Rydberg blockade on a king's graph with vacancies (15 atoms), at detuning Δ = 2

15 atoms sit on a square grid of spacing 1 (dots are empty):
  1  2  3  4
  5  6  .  7
  8  9 10 11
 12 13 14 15
A radius of 1.6 blockades 34 pairs. No such pair may be doubly excited. In units of half the Rabi frequency, H = −Σ σˣᵢ − Δk on the allowed configurations, where k counts excited atoms and Δ = 2. Bound the lowest energy E₀.

Bounds, including those on Hψ/ψ, ⟨k⟩ and the cliques' levels, are rounded outwards (lower ones down, upper ones up). Widths come from the printed bounds.

Keeping the blockade only inside the cliques {1,2,5,6}, {3,4,7}, {8,9,12,13}, {10,11,14,15} enlarges the space, which can only lower the energy. Each clique is then a superatom whose drive grows as √size, with lowest level −(2 + √(4 + 4×4))/2 > −3.237 and −(2 + √(4 + 4×3))/2 = −3, so E₀ ≥ −3×3.237 − 3 = −12.711.

Off-diagonal elements are ≤ 0, so E₀ ≥ min Hψ/ψ for any ψ > 0 (Barta). The N(k) configurations with k excitations leave at most F(k) atoms free to be excited. Take ψ = 0.81ᵏ. Then Hψ/ψ (last column) is lowest for an excited set that leaves the most free:
k | N | such a set | its free atoms | F | −k/0.81 − 2k − 0.81F ≥
0 | 1 | {} | {1…15} | 15 | −12.15
1 | 15 | {4} | {1,2,5,6,8…15} | 12 | −12.96
2 | 71 | {1,3} | {8…15} | 8 | −12.95
3 | 126 | {1,3,8} | {10,11,14,15} | 4 | −12.95
4 | 71 | {1,3,8,10} | {} | 0 | −12.94
So this ψ gives E₀ ≥ −12.96. From above, ψ = 1ᵏ weights the rows by N×1ᵏ ≈ 1, 15, 71, 126, 71. The unrounded weights give ⟨k⟩ ≥ 2.883, so E₀ ≤ −(2 + 2/1)⟨k⟩ ≤ −11.53.

Now let ψ be any function of k. Barta gives E₀ ≥ −12.94 if every ratio r(k) = ψ(k+1)/ψ(k) has F(k)r(k) ≤ 12.94 − 2k − k/r(k−1). Rounding each down:
  r(0) = 12.94/15 → 0.8626
  r(1) = (12.94 − 2 − 1/0.8626)/12 → 0.815
  r(2) = (12.94 − 4 − 2/0.815)/8 → 0.8107
  r(3) = (12.94 − 6 − 3/0.8107)/4 → 0.8098
and finally 12.94 − 8 − 4/0.8098 ≈ 0.00051 ≥ 0. This is a tridiagonal eigenproblem with squared off-diagonals (k+1)F(k) = 15, 24, 24, 16. Rayleigh's upper bound replaces F(k) by its mean (k+1)N(k+1)/N(k), giving 15, 2²×71/15 ≈ 18.9, 3²×126/71 ≈ 16.0, 4²×71/126 ≈ 9.02.

Or each excited atom brings its own factor:
atoms | neighbours | factor | true occupation ≈
4 | 4: {3,7} | 1 | 0.48
1, 15 | 1: {2,5,6} | 0.81 | 0.37
12 | 12: {8,9,13} | 0.81 | 0.40
2, 11 | 2: {1,3,5,6} | 0.81 | 0.18
3, 7 | 3: {2,4,6,7} | 1 | 0.14
5, 14 | 5: {1,2,6,8,9} | 0.81 | 0.13
8, 13 | 8: {5,6,9,12,13} | 0.81 | 0.14
6, 10 | 6: {1,2,3,5,8,9,10} | 0.81 | 0.06
9 | 9: {5,6,8,10,12,13,14} | 0.81 | 0.06
Of the 284 configurations, none is worse than the first of these three:
  none excited, all free: −12×0.81 − 3×1 ≥ −12.720
  {4} excited, {1,2,5,6,8…15} free: −2 − 1/1 − 12×0.81 ≥ −12.720
  {12} excited, {1…7,10,11,14,15} free: −2 − 1/0.81 − 8×0.81 − 3×1 ≥ −12.715
So E₀ ≥ −12.720, against −12.96 with one factor.

Barta's and Rayleigh's bounds, each optimized separately, with parameters counted after symmetry and widths relative to the 3.8871 that driving provably gains below −8:
  ψ(k), from the two tridiagonal eigenvalues (4 parameters): [−12.9396, −11.5616], 35%
  a factor per excited atom (9 parameters): [−12.7083, −11.8122], 23%
  × a function of k (12 parameters): [−12.6601, −11.8168], 22%
  × a factor per free atom (18 parameters): [−12.0814, −11.8833], 5.1%
  × pair factors at distance 2 in the blockade graph (34 parameters): [−12.0221, −11.8846], 3.5%
  eigenvector (all 284 configurations): [−11.8872, −11.8871]

Elsewhere ψ(k) gives [−3.21, −2.96] at Δ = −4, [−7.97, −6.88] at Δ = 0 and [−80.80, −80.44] at Δ = 20. For large Δ the ends approach −4Δ − 16/Δ and −4Δ − 9.02/Δ.